Magnetization steps of spins 1/2 on a truncated octahedron

All 24 sites have spin s = 1/2. H = Σ J Sᵢ·Sⱼ over 36 bonds:
J = 2 on 1–6, 2–3, 4–5, 7–18, 8–9, 10–11, 12–13, 14–15, 16–17, 19–20, 21–22, 23–24
J = 1 on 1–2, 1–16, 2–15, 3–4, 3–12, 4–11, 5–6, 5–8, 6–7, 7–8, 9–10, 9–20, 10–21, 11–12, 13–14, 13–22, 14–23, 15–16, 17–18, 17–24, 18–19, 19–24, 20–21, 22–23
Bound the lowest energy E(S) of each total spin. With M the total Sᶻ, which M are provably the ground state's in H − hM?

Bounds on E(S) are rounded outwards (lower ones down, upper ones up). Gaps, steps and percentages come from the printed numbers.

The polarized state has E(12) = 24×0.25 + 12×0.5 = 12. A magnon Σ uᵢS⁻ᵢ lowers this by ε if εuᵢ = Σⱼ J sⱼ(uᵢ − uⱼ). Here Σⱼ J sⱼ is 2 on every site, which leads to ε(ε − 1)⁵(ε − 3)⁵(ε − 4)(ε² − 3ε + 1)³(ε² − 5ε + 5)³ = 0. The largest ε is 4. Magnons are bosons whose hard cores and SᶻSᶻ repulsion (J > 0) only raise the energy, so E(12 − k) ≥ 12 − 4k, and ε is the saturation field. A mode with this ε has u = 1 on {1,3,5,7,9,11,13,15,17,19,21,23} and −1 on {2,4,6,8,10,12,14,16,18,20,22,24}.

For S = 4, split H − 3M into solvable pieces and their symmetry images, whose minima add up to a lower bound. S(A) sums the spins on the sites A, and a ⊗ b → c gives the sizes of two spins and of their sum. M′ is a piece's own M:
  2 S₁·S₆ − 2M′ is least at 1/2 ⊗ 1/2 → 0: 2×(−0.75) − 2×0 = −1.5 [12 images]
  S(1,15)·S(2,16) − M′ is least at 1 ⊗ 1 → 0: −2 − 1×0 = −2 [6 images]
The pieces' fields total 2 + 1 = 3 on every site. The sum is −12×1.5 − 6×2 = −30, so at M = S, E(S) ≥ −30 + 3S.

A moment bound minimizes ⟨H⟩ requiring only ⟨O†O⟩ ≥ 0 for spin polynomials O of a given degree (at degree 3, scalars and vectors on connected sites), and that S² acts as S(S+1) in the moments used. From degree 2 it also uses two facts about a sector's lowest state: ⟨[H, Sᵢ·Sⱼ×Sₖ]⟩ = 0, and ⟨[O, [H, O]]⟩ ≥ 0 for O = Σ c Sᵢ·Sⱼ. At S = 4 the sizes are 12 (<0.1 s), 776 (6 s) and 1446 (13 s) moments. Certified bounds on E(S), with the pieces retuned for each S:
S | multiplets | magnons ≥ | pieces ≥ | degree 1 ≥ | degree 2 ≥ | degree 3 ≥ | trial ≤
11 | 23 | 8.000 | 8.000 | −14.001 | 7.999 | 7.999 | 8.000
10 | 252 | 4.000 | 4.000 | −17.667 | 3.936 | 4.069 | 4.136
9 | 1748 | 0.000 | 0.000 | −21.001 | 0.078 | 0.306 | 0.454
8 | 8602 | −4.000 | −4.000 | −24.001 | −3.545 | −3.238 | −3.015
7 | 31,878 | −8.000 | −8.000 | −26.667 | −6.903 | −6.535 | −6.243
6 | 92,092 | −12.000 | −12.000 | −29.001 | −9.940 | −9.562 | −9.206
5 | 211,508 | −16.000 | −15.000 | −31.001 | −12.612 | −12.279 | −11.874
4 | 389,367 | −20.000 | −18.000 | −32.667 | −14.880 | −14.622 | −14.218
3 | 572,033 | −24.000 | −21.000 | −34.001 | −16.739 | −16.530 | −16.140
2 | 653,752 | −28.000 | −22.000 | −35.001 | −18.191 | −18.006 | −17.676
1 | 534,888 | −32.000 | −23.000 | −35.667 | −19.215 | −19.073 | −18.847
0 | 208,012 | −36.000 | −24.000 | −36.001 | −19.740 | −19.669 | −19.639

Relative to the spectrum's width, about 12 + 19.639 = 31.639, the worst gaps to the trial energies are 52% for magnons (at S = 0), 15% for pieces (at S = 3), 70% for degree 1 (at S = 11), 2.3% for degree 2 (at S = 5) and 1.3% for degree 3 (at S = 5).

M = S is lowest wherever its trial energy − hS is below the lower bound − hS′ of every other spin S′. That proves these steps below saturation:
  M = 0 between h = 0 and −19.073 + 19.639 = 0.566
  M = 1 between h = −18.847 + 19.669 = 0.822 and −18.006 + 18.847 = 0.841
  M = 10 between h = 4.136 − 0.306 = 3.83 and 8 − 4.136 = 3.864
  M = 11 between h = 8 − 4.069 = 3.931 and 12 − 8 = 4
The widest of these, at M = 0, spans 14% of the saturation field. The table leaves M = 2, 3, 4, 5, 6, 7, 8 and 9 undecided. The graph is bipartite, so Lieb–Mattis gives S = 0 at h = 0 without any numerics.